Nucleation of superconductivity in a film in a uniform magnetic field

The linearized Ginzburg–Landau operator H = −∂²/∂x² + (−i∂/∂y − A(x))² acts in the continuum strip, with ∂ψ/∂x = 0 at x = 0 and ∂ψ/∂x = −ψ at x = 1.5. The field B = A′ is 1 for 0 < x < 1.5, and A(0) = 0. Enclose E, the bottom of the spectrum.

Bounds are rounded outwards (lower ones down, upper ones up), and the least values of G and the parabolas' minima are rounded down. Gaps come from the printed numbers.

Here A = x. For ψ = e^(iky)f(x), the potential for f is (A − k)², with lowest level E(k).

From above, take f = 35 − 4x − 4x² on 0 < x < 1.5.
x | ∫f² | ∫f′² | ∫Af² | ∫A²f²
0 to 1.5 | 12903/10 | 168 | 32319/40 | 202329/280
The best k is ⟨A⟩ ≈ 0.6262, with energy 0.1302 + 0.5600 − 0.3921 + 0.3100 (the last from the boundary), so E ≤ 0.609.

At k = 0.6, for any continuous F, expanding ∫(f′ + Ff)² ≥ 0 bounds E(k) by the least of G = F′ − F² + (A − 0.6)².
x | F | G | least
0 to 0.25 | 0.4x | 0.76 − 1.2x + 0.84x² | 0.512
0.25 to 0.5 | −0.04 + 0.56x | 0.9184 − 1.1552x + 0.6864x² | 0.512
0.5 to 0.75 | −0.1 + 0.68x | 1.03 − 1.064x + 0.5376x² | 0.534
0.75 to 1 | −0.13 + 0.72x | 1.0631 − 1.0128x + 0.4816x² | 0.531
1 to 1.25 | −0.13 + 0.72x | 1.0631 − 1.0128x + 0.4816x² | 0.530
1.25 to 1.5 | −0.13 + 0.72x | 1.0631 − 1.0128x + 0.4816x² | 0.549
The boundary terms have the right sign, as F(0) = 0 ≥ 0 and F(1.5) = 0.95 ≤ 1, so E(0.6) ≥ 0.512, against an uncertified estimate of 0.595.

A ranges from 0 to 1.5, and beyond those k the potential only rises. In between, E(k) − k² is a minimum of functions linear in k, so it's concave and lies above its chords. Fine step potentials bound E(k) at each node:
k | E(k) ≥ | parabola below E back to the last node (rounded) | its minimum
0 | 0.927 | – | –
0.6 | 0.594 | k² − 1.1550k + 0.9270 | 0.593 at 0.58
0.8 | 0.625 | k² − 1.2450k + 0.9810 | 0.593 at 0.62
1.5 | 1.285 | k² − 1.3571k + 1.0707 | 0.625 at 0.8
The weakest stretch, 0 to 0.6, gives E ≥ 0.593.

Finite elements at k = 0.612 give E ≤ 0.594653. Adding nodes where the bound is weakest, with each E(k) bounded to five places:
nodes | weakest k | lower | gap/max abs(B) | seconds
2 | 0.63 | 0.529 | 0.066 | 0.04
4 | 0.58 | 0.59419 | 4.6e-4 | 0.06
6 | 0.61 | 0.594564 | 8.9e-5 | 0.09
With 6 nodes, the parabolas stay above the unrounded upper bound outside [0.6, 0.64], so any minimizing k lies there.

At k = 0.612, ⟨x⟩ ≈ 0.61, ⟨(A − k)²⟩ ≈ 0.158 and E″ ≈ 1.8 (uncertified). The commutator bound H ≥ B ≥ 1 is false here, as it omits a boundary term.